Order of two Bloch levels at Γ in a body-centred tetragonal lattice with space group I4̄2m

A particle in the infinite continuum has H = −∇² + V, with

V = −0.2 C₁ + 0.1 C₂
C₁ = cos x cos z + cos y cos z
C₂ = sin x sin y sin 2z

The coordinates are the phases bᵢ·r of the conventional cell's reciprocal basis, so ∇² = ∂x² + ∂y² + 0.25∂z², with energies in units of ħ²b₁²/2m. Reciprocal vectors G = (h, j, l) have integer entries with h + j + l even, and |G|² = h² + j² + 0.25l².

At Bloch vector k = (0, 0, 0), sector A is even under (x, y, z) → (−y, −x, z) and (−y, x, −z). Sector B is even under (−y, −x, z), and odd under (−x, y, −z). Bound their lowest levels, E_A and E_B, and Δ = E_B − E_A.

Bounds are rounded outwards (lower ones down, upper ones up). Percentages, and bounds on Δ for this V, come from the printed numbers.

Term by term V ≥ −(0.2×2 + 0.1×1) = −0.5, and subdividing the cell proves V ≥ v = −0.401.

Sector A has symmetrized waves of kinetic energy 0, 1, 1.25, …, of which ten are needed.

function | kinetic energy t | mean square
f₁ = 1 | 0 | 1
f₂ = cos 2z | 1 | 1/2
f₃ = cos x cos z + cos y cos z | 1.25 | 1/2
f₄ = cos x cos y | 2 | 1/4
f₅ = cos x cos y cos 2z | 3 | 1/8
f₆ = sin x sin y sin 2z | 3 | 1/8
f₇ = cos 2x + cos 2y | 4 | 1
f₈ = cos 2x cos 2z + cos 2y cos 2z | 5 | 1/2
f₉ = sin 2x sin y sin z + sin x sin 2y sin z | 5.25 | 1/4
f₁₀ = sin 2x sin y sin 3z + sin x sin 2y sin 3z | 7.25 | 1/4

C₁f₁ = f₃
C₂f₁ = f₆
Vf₁ = −0.2 f₃ + 0.1 f₆
C₁f₃ = (1/2) f₁ + (1/2) f₂ + f₄ + f₅ + (1/4) f₇ + (1/4) f₈
C₂f₃ = (1/4) f₉ + (1/4) f₁₀
Vf₃ = −0.1 f₁ − 0.1 f₂ − 0.2 f₄ − 0.2 f₅ − 0.05 f₇ − 0.05 f₈ + 0.025 f₉ + 0.025 f₁₀

So f₁ has energy θ = 0, and squared couplings (after normalization) w₃ = 0.2²/2 = 0.02 and w₆ = 0.1²/8 = 0.00125. Orthogonal to f₁ and f₃, H ≥ t + v ≥ 1 − 0.401 = 0.599. So E = −0.0168 is a lower bound if the Schur complement of H − E on f₁ and f₃ is nonnegative. Each other function lowers that by at most the product of its couplings over t + v − E, which leaves [[a, b], [b, c]], with
a = 0.0168 − 0.00125/2.6158 ≥ 0.01632
c = 0.6334 − 0.005/0.6158 − 0.01/1.6158 − 0.005/2.6158 − 0.0025/3.6158 − 0.00125/4.6158 − (1/6400)/4.8658 − (1/6400)/6.8658 ≥ 0.61616
b = −0.1
As a > 0 and ac ≥ b², E_A ≥ −0.0168. From above, f₁ + u f₃ has energy (−0.2 u + 0.625 u²)/(1 + 0.5 u²), and u = 0.16 gives E_A ≤ −0.0157.

Sector B starts at t = 1, 1.25, 2, …, of which nine are needed.

function | t | mean square
g₁ = sin 2z | 1 | 1/2
g₂ = cos x sin z + cos y sin z | 1.25 | 1/2
g₃ = sin x sin y | 2 | 1/4
g₄ = cos x cos y sin 2z | 3 | 1/8
g₅ = cos x sin 3z + cos y sin 3z | 3.25 | 1/2
g₆ = cos 2x sin 2z + cos 2y sin 2z | 5 | 1/2
g₇ = sin 2x sin y cos z + sin x sin 2y cos z | 5.25 | 1/4
g₈ = sin x sin y cos 4z | 6 | 1/8
g₉ = sin 2x sin y cos 3z + sin x sin 2y cos 3z | 7.25 | 1/4

C₁g₁ = (1/2) g₂ + (1/2) g₅
C₂g₁ = (1/2) g₃ − (1/2) g₈
Vg₁ = −0.1 g₂ + 0.05 g₃ − 0.1 g₅ − 0.05 g₈
C₁g₂ = (1/2) g₁ + g₄ + (1/4) g₆
C₂g₂ = (1/4) g₇ − (1/4) g₉
Vg₂ = −0.1 g₁ − 0.2 g₄ − 0.05 g₆ + 0.025 g₇ − 0.025 g₉

Here θ = 1, and w₂ = 0.1² = 0.01, w₃ = 0.05²/2 = 0.00125, w₅ = 0.1² = 0.01 and w₈ = 0.05²/4 = 0.000625. Keeping g₁ and g₂, with E = 0.957 below 2 − 0.401:
a = 0.043 − 0.00125/0.642 − 0.01/1.892 − 0.000625/4.642 ≥ 0.0356
c = 0.293 − 0.01/1.642 − 0.0025/3.642 − 0.0003125/3.892 − 0.0003125/5.892 ≥ 0.286
b = −0.1
As a > 0 and ac ≥ b², E_B ≥ 0.957. From above, g₁ + u g₂ has energy (1 − 0.2 u + 1.25 u²)/(1 + u²), and u = 0.35 gives E_B ≤ 0.965.

So far 0.9727 ≤ Δ ≤ 0.9818, which already puts A lower. Now let P project on a sector's n functions of least kinetic energy, listed above or not. Ritz's upper bound ignores the rest. Schur's lower bound keeps the couplings to them, but lowers V to −0.401 among them. Aronszajn's lowers W = V + 0.401 ≥ 0 to WP(PWP)⁻¹PW, and also bounds the second level, which Temple's inequality needs.

sector | n | Ritz (upper) | Schur | Aronszajn | Temple | (upper − best lower)/splitting | time
A | 1 | 0.000 | −0.024 | −0.023 | −0.036 | 2.4% | 4 ms
A | 3 | −0.01592 | −0.01663 | −0.01662 | −0.01769 | 0.072% | 3 ms
A | 7 | −0.016499 | −0.016526 | −0.016526 | −0.016610 | 0.0028% | 5 ms
A | 17 | −0.01652335 | −0.01652339 | −0.01652339 | −0.01652363 | 4.1×10⁻⁶% | 6 ms
B | 1 | 1.00 | 0.79 | 0.81 | 0.53 | 19% | 4 ms
B | 3 | 0.9639 | 0.9582 | 0.9583 | 0.9290 | 0.57% | 4 ms
B | 7 | 0.95928 | 0.95903 | 0.95904 | 0.95609 | 0.025% | 4 ms
B | 17 | 0.95906070 | 0.95906048 | 0.95906048 | 0.95905476 | 2.3×10⁻⁵% | 5 ms

Hence 0.97558383 ≤ Δ ≤ 0.97558409, and A is lower. Among all the levels at this k (uncertified), E_A is band 1 and E_B is band 2.

First-order perturbation theory gives Δ = 1. Second order gives 0 − 0.02/1.25 − 0.00125/3 ≈ −0.01642 for A, which is provably too high, by about 0.011% of |Δ|. For B it gives 1 − 0.01/0.25 − 0.00125/1 − 0.01/2.25 − 0.000625/5 ≈ 0.95418, which is provably too low, by about 0.50% of |Δ|.

By Hellmann–Feynman, ⟨C⟩ is a level's slope in that term's amplitude. Every term has mean 0 in f₁ and g₁. The means in the converged states are uncertified, and the last column is proved.

term | mean in state A | in state B | Δ without the term
C₁ | 0.16 | 0.36 | [0.999, 1.000]
C₂ | −0.01 | −0.02 | [0.976, 0.977]